Hydrogen in a spherical cavity with a Neumann wall: local-energy bounds

In atomic units, H = −½∇² − 1/r acts in the 3D continuum region r < 1.5, with ∂ψ/∂r = 0 at r = 1.5. Bound E, the second level with ℓ = 0, from both sides. Levels are counted within that sector.

Bounds are rounded outwards (lower ones down, upper ones up). Gaps come from the printed numbers.

Put r = 1.5x and write the radial function as f(x). On 0 < x < 1,
  Hf = [−2x f″ − 4f′ − 6f]/(9x).
The boundary condition is f′(1) = 0. Any such f with one simple node and a bounded local energy e = Hf/f is the second eigenfunction of H − e, with eigenvalue 0, so E lies between the extremes of e. The node is put at x = 19/29. For e to stay finite, f needs f′(0) = −(3/2)f(0) (the cusp) and f″(19/29) = −(58/19)f′(19/29).

The simplest choice is f = 19328662 − 28992993x − 26037543x² + 49699417x³ − 17007543x⁴ = (19 − 29x)(1017298 + 26771x − 1329536x² + 586467x³). Then e = (8533482 − 5160488x − 1172934x²)/(3051894 + 80313x − 3988608x² + 1759401x³), which is least at x = 1 and greatest at x = 0, so 2.436 ≤ E ≤ 2.797.

Degree 6 allows:
  f = (19 − 29x)(8664 + 228x − 9487x² + 95x³ + 4579x⁴ − 1479x⁵) = 164616 − 246924x − 186865x² + 276928x³ + 84246x⁴ − 160892x⁵ + 42891x⁶,
  f′ = −246924 − 373730x + 830784x² + 336984x³ − 804460x⁴ + 257346x⁵,
  f″ = −373730 + 1661568x + 1010952x² − 3217840x³ + 1286730x⁴,
  9x·Hf = 3723924x − 5525082x² − 5031408x³ + 9148044x⁴ − 2637492x⁵ − 257346x⁶,
  e = (65332 + 2786x − 84018x² + 32254x³ + 2958x⁴)/(25992 + 684x − 28461x² + 285x³ + 13737x⁴ − 4437x⁵).
Expand both polynomials in x^j(1 − x)^(5 − j):
j | numerator | denominator | ratio
0 | 65332 | 25992 | 2.5135
1 | 329446 | 130644 | 2.5217
2 | 580446 | 234195 | 2.4785
3 | 450236 | 178926 | 2.5163
4 | 153216 | 61620 | 2.4865
5 | 19312 | 7800 | 2.4759
The denominators are positive, so f has no other zero and e is a weighted mean of the ratios. Rows 5 and 1, rounded outwards, prove 2.4758 ≤ E ≤ 2.5218.

The next level in the sector is Δ ≈ 8.49 higher. Polynomials that share a numerical solution's node, near x = 0.6558, are fitted to flatten e about its energy. Checked exactly, they give:
degree | lower | upper | gap/Δ | seconds
6 | 2.4965 | 2.5012 | 5.5e-4 | 0.01
8 | 2.498865 | 2.498900 | 4.1e-6 | 0.02
10 | 2.49888249 | 2.49888294 | 5.3e-8 | 0.03

At E ≈ 2.499 the eigenfunction's series begins 1 − 1.5x − 1.12x² + 1.69x³ + 0.379x⁴ − 0.670x⁵, and f/164616 begins 1 − 1.5x − 1.14x² + 1.68x³ + 0.512x⁴ − 0.977x⁵. The printed f of degree 6 has ⟨r⟩ ≈ 0.7614, against 0.7605 for the eigenfunction (both uncertified). Its bounds are 0.0054 Δ apart, while its mean energy is only 1.2e-6 Δ below E (from unrounded values). With the node held at 19/29, the fit of degree 10 gives only 2.479 ≤ E ≤ 2.509, a gap of 0.0035 Δ.

Local-energy bounds on the same level as the outer wall moves:
outer wall's r | lower | upper
1.05 | 6.3533 | 6.3534
1.35 | 3.3397 | 3.3398
1.5 | 2.4988 | 2.4989
1.95 | 1.1079 | 1.1080